A moment hierarchy for Fe₈ as a square antiprism

All 8 sites are Fe³⁺ (s = 5/2). H = Σ J Sᵢ·Sⱼ over 16 bonds (model values, cm⁻¹):
J = 30 on 1–5, 1–6, 2–6, 2–7, 3–7, 3–8, 4–5, 4–8
J = 10 on 1–2, 1–4, 2–3, 3–4, 5–6, 5–8, 6–7, 7–8
It has 1,679,616 states and 16 site symmetries. Enclose its ground-state energy E₀.

Bounds are rounded outwards (lower ones down, upper ones up), and μ is rounded up. Gaps and percentages come from the printed bounds.

Luttinger–Tisza. The matrix J has det(x − J) = (x + 40)(x + 20)²(x − 80)(x² − 1800)². Its lowest eigenvalue is about −42.426 (2-fold), so J + μ ⪰ 0 for μ = 42.43. Then H + ½Σ μSᵢ² is a sum of squares, and E₀ ≥ −½Σ μ s(s+1) = −½(8×42.43×8.75) ≥ −1485.1. With s² instead, unentangled states have ⟨H⟩ ≥ −1060.8.

Or split H into solvable pieces and their symmetry images, and add up the minima. S(A) sums the spins on the sites A:
  5 S₁·S(5,6) ≥ −5×(5/2)×(5 + 1) = −75 [8 images]
  5 S(1,2,6)² ≥ 5×(1/2)×(3/2) = 3.75 [8 images]
Pairs in several pieces get their full J: 2×10 + 2×5 = 30 on 1–5 (and pairs equivalent by symmetry). Subtract the squares' s(s+1) terms, 120×8.75 = 1050. So E₀ ≥ −8×75 + 8×3.75 − 1050 = −1620.

From above, couple spins of sizes a and b to c (a ⊗ b → c), step by step. In a coupled state Sᵢ acts as gᵢS(A) (projection theorem), with g = 1 at first. Joining A to B adds the energy K times the product S(A)·S(B), where K = Σ J gᵢgⱼ over the bonds between them:
  Align S(1,4) to 5: g = 1/2, inner bonds 10×6.25 = 62.5.
  Align S(7,8) to 5: g = 1/2, inner bonds 10×6.25 = 62.5.
  S(1,4) with S₅, 5 ⊗ 5/2 → 5/2: product (8.75 − 30 − 8.75)/2 = −15, K = 2×30×(1/2) = 30, energy −450; g scales by (30 − 15)/8.75 = 12/7 and −5/7.
  S(1,4,5) with S₂, 5/2 ⊗ 5/2 → 5: product (30 − 8.75 − 8.75)/2 = 6.25, K = 10×(6/7) = 60/7, energy 375/7; g scales by 1/2 and 1/2.
  S₃ with S(7,8), 5/2 ⊗ 5 → 5/2: product (8.75 − 8.75 − 30)/2 = −15, K = 2×30×(1/2) = 30, energy −450; g scales by (8.75 − 15)/8.75 = −5/7 and 12/7.
  S(3,7,8) with S₆, 5/2 ⊗ 5/2 → 5: product (30 − 8.75 − 8.75)/2 = 6.25, K = 10×(6/7) = 60/7, energy 375/7; g scales by 1/2 and 1/2.
  S(1,2,4,5) with S(3,6,7,8), 5 ⊗ 5 → 0: product (0 − 30 − 30)/2 = −30, K = 2×30×(3/7)×(1/2) + 2×10×(−5/14)×(1/2) + 30×(1/2)×(1/2) + 2×10×(−5/14)×(3/7) + 30×(3/7)×(3/7) = 1885/98, energy −28275/49.
So E₀ ≤ 2×62.5 − 2×450 + 2×375/7 − 28275/49 = −61000/49, with S = 0.

Matrix-product states of spin 0 keeping 10, 30 and 100 multiplets (0.8 s) certify E₀ ≤ −1328.7, −1329.3 and −1329.3. From below, minimize ⟨H⟩ over moments that obey ⟨O†O⟩ ≥ 0 for O in a growing span of operators, and two commutator conditions that any ground state meets. Quadratics are Sᵢ·Sⱼ, Sᵢ×Sⱼ and the symmetric traceless tensors SᵢᵃSⱼᵇ (also with i = j). Gaps are relative to the best trial energy, −1329.3:
  the identity and the 8 spins, which is Luttinger–Tisza with the best μ (4 moments, <0.1 s): E₀ ≥ −1485.0, gap 12%
  + quadratics on the 16 bonds (37 moments, <0.1 s): E₀ ≥ −1358.9, gap 2.2%
  + quadratics on all 28 pairs (42 moments, 0.1 s): E₀ ≥ −1340.5, gap 0.84%
  + ⟨[H, Sᵢ·Sⱼ×Sₖ]⟩ = 0 (42 moments, <0.1 s): E₀ ≥ −1340.3, gap 0.83%
  + ⟨[O†, [H, O]]⟩ ≥ 0 (42 moments, 0.3 s): E₀ ≥ −1339.1, gap 0.74%
  + Sᵢ(Sⱼ·Sₖ) and Sᵢ·Sⱼ×Sₖ on connected sites (258 moments, 0.7 s): E₀ ≥ −1334.0, gap 0.35%
So −166.75 ≤ E₀/8 ≤ −166.16. Entanglement gains at least −1060.8 + 1329.3 = 268.5 cm⁻¹, and the enclosure's width, 4.7, is 1.8% of that.

The quadratics gain 144.5 in reaching −1340.5. That bound falls to −1354.4 (10% of the gain lost) without Sᵢ·Sⱼ, falls to −1463.4 (85% of the gain lost) without Sᵢ×Sⱼ and barely changes without the tensors.

Uncertified mean ⟨Sᵢ·Sⱼ⟩ in the last relaxation (trial state in brackets):
  distance 1: 2.68 (3.74) on 8 pairs like 1–2, −6.45 (−6.79) on 8 pairs like 1–5
  distance 2: −0.39 (1.65) on 4 pairs like 1–3, −0.41 (−2.15) on 8 pairs like 1–7
The pieces' gap of 22% arises as the trial state's unrounded correlations give 5 S₁·S(5,6) ≈ −67.9 against −75 and 5 S(1,2,6)² ≈ 33 against 3.75.

With ⟨H⟩ at most the trial energy, quadratics and commutators certify that in any ground state ⟨Sᵢ·Sⱼ⟩, averaged over the 8 pairs like 1–2, is in [0.19, 4.32], out of [−8.75, 6.25]. Likewise S(S+1) ≤ 1.4, so the total spin is 0.